Effective mass along ∇x from the ground state's density, in an orthorhombic lattice with space group Pna2₁

In the infinite continuum, H = −∇² + (∇²√ρ)/√ρ has ground state √ρ, where

ρ = 1 + 0.3 C₁ − 0.6 C₂ + 0.2 C₃ + 0.8 C₄
C₁ = sin y sin z
C₂ = sin y cos z
C₃ = cos x cos y
C₄ = sin x cos y sin z

The coordinates are the phases of the reciprocal basis vectors, in which ∇² = ∂x² + 1.5∂y² + 0.5∂z². For small k along ∇x the lowest band is φ|k|². Bound φ = m/m*, which is also a mean-field condensate's superfluid fraction at this density.

Bounds are rounded outwards (lower ones down, upper ones up). Percentages come from the printed numbers.

For periodic u, the state √ρ exp(iκ(x + u)) has energy κ²J, where J = ⟨ρ|∇(x + u)|²⟩ is a mean over the cell. The best u is exact to order κ², so φ = min J. Subdividing the cell proves 0.08 ≤ ρ ≤ 1.92, so φ ≥ 0.08. By Cauchy–Schwarz, any conserved current also gives a lower bound. A uniform one gives φ ≥ 1/⟨1/ρ⟩ ≥ 0.72, and straight streamlines (Leggett) the mean of each line's harmonic mean, φ ≥ 0.88. At fixed x, ρ averages to 1, so no u(x) improves on φ ≤ 1.

Any u has a residual r = ∇·ρ∇(x + u), and correcting it would lower J by exactly ⟨r (−∇·ρ∇)⁻¹ r⟩. Replacing ρ there by its extremes puts the minimum between J − R/0.08 and J − R/1.92, where R = ⟨r (−∇²)⁻¹ r⟩. These 15 waves are needed, with −∇²f = tf:

wave | t | mean square
f₁ = sin x cos y | 2.5 | 1/4
f₂ = cos x cos y sin z | 3 | 1/8
f₃ = sin z | 0.5 | 1/2
f₄ = sin 2x | 4 | 1/2
f₅ = cos 2x sin z | 4.5 | 1/4
f₆ = sin 2x cos 2z | 6 | 1/4
f₇ = cos 2y sin z | 6.5 | 1/4
f₈ = cos x sin 2y | 7 | 1/4
f₉ = sin x sin 2y cos z | 7.5 | 1/8
f₁₀ = sin x sin 2y sin z | 7.5 | 1/8
f₁₁ = cos x sin 2y sin 2z | 9 | 1/8
f₁₂ = cos x sin 2y cos 2z | 9 | 1/8
f₁₃ = sin 2x cos 2y | 10 | 1/4
f₁₄ = cos 2x cos 2y sin z | 10.5 | 1/8
f₁₅ = sin 2x cos 2y cos 2z | 12 | 1/8

∇x·∇C₁ = 0, ∇x·∇C₂ = 0, ∇x·∇C₃ = −f₁ and ∇x·∇C₄ = f₂. So u = 0 has r = −0.2 f₁ + 0.8 f₂ and R = 0.2²×(1/4)/2.5 + 0.8²×(1/8)/3 ≈ 0.03067, giving 0.616 ≤ φ ≤ 0.985, which gains nothing from below. Next vary u in f₁ and f₂.

−∇·(C₁∇f₁) = 2 f₁₀
−∇·(C₂∇f₁) = 2 f₉
−∇·(C₃∇f₁) = (1/2) f₄ + (5/4) f₁₃
−∇·(C₄∇f₁) = −(1/2) f₅ + (3/4) f₇ − (5/4) f₁₄
−∇·(C₁∇f₂) = f₈ − (5/4) f₁₂
−∇·(C₂∇f₂) = (5/4) f₁₁
−∇·(C₃∇f₂) = (1/8) f₃ + (5/8) f₅ + (7/8) f₇ + (11/8) f₁₄
−∇·(C₄∇f₂) = (1/4) f₄ − (3/8) f₆ + (5/8) f₁₃ − (3/4) f₁₅

With coefficients c₁ and c₂, J = 1 + 0.1 c₁ − 0.2 c₂ + 0.625 c₁² + 0.375 c₂². Near its minimum, u = −0.08 f₁ + 0.27 f₂ has J ≈ 0.9693 and
r = −0.01 f₂ − 0.00675 f₃ − 0.046 f₄ − 0.06575 f₅ + 0.081 f₆ + 0.00075 f₇ − 0.081 f₈ − 0.096 f₉ + 0.048 f₁₀ + 0.2025 f₁₁ + 0.10125 f₁₂ − 0.115 f₁₃ − 0.15425 f₁₄ + 0.162 f₁₅.
Then R ≈ 0.00285 (its largest parts being 20% from f₁₁, 12% from f₁₃ and 9.9% from f₁₄), so 0.933 ≤ φ ≤ 0.968. The best u has the symmetry of ∇x·∇ρ, and all such waves up to a cutoff give:

symmetrized waves in u | J ≤ | φ ≥ | φ ≤ | width/(1 − φ) | time
6 with t ≤ 3 | 0.970 | 0.934 | 0.968 | 99% | 1 ms
15 with t ≤ 4.5 | 0.969 | 0.938 | 0.968 | 87% | 1 ms
33 with t ≤ 9 | 0.968 | 0.953 | 0.967 | 41% | 6 ms
76 with t ≤ 15.5 | 0.9660 | 0.9625 | 0.9659 | 9.9% | 5 ms
173 with t ≤ 27 | 0.96564 | 0.96499 | 0.96561 | 1.8% | 8 ms
392 with t ≤ 46.5 | 0.96557 | 0.96544 | 0.96556 | 0.35% | 22 ms

So 1.03566 ≤ m*/m ≤ 1.03580. The table's percentages take 1 − φ as 0.03444. Second order in ρ − 1 gives 1 − 0.03067, which is provably too high, by about 11% of 1 − φ. Along ∇y, φ lies in [0.8486, 0.8493], so that direction is heavier. Along ∇z, φ lies in [0.9532, 0.9534], so that direction is heavier.

Changing the modulation gives:

ρ | second order | certified φ
1 + 0.15 C₁ − 0.3 C₂ + 0.1 C₃ + 0.4 C₄ | 0.9923 | [0.9921, 0.9922]
1 − 0.6 C₂ + 0.2 C₃ + 0.8 C₄ | 0.9693 | [0.9662, 0.9664]
1 + 0.3 C₁ + 0.2 C₃ + 0.8 C₄ | 0.9693 | [0.9666, 0.9667]
1 + 0.3 C₁ − 0.6 C₂ + 0.8 C₄ | 0.9733 | [0.9703, 0.9704]
1 + 0.3 C₁ − 0.6 C₂ + 0.2 C₃ | 0.9960 | [0.9957, 0.9958]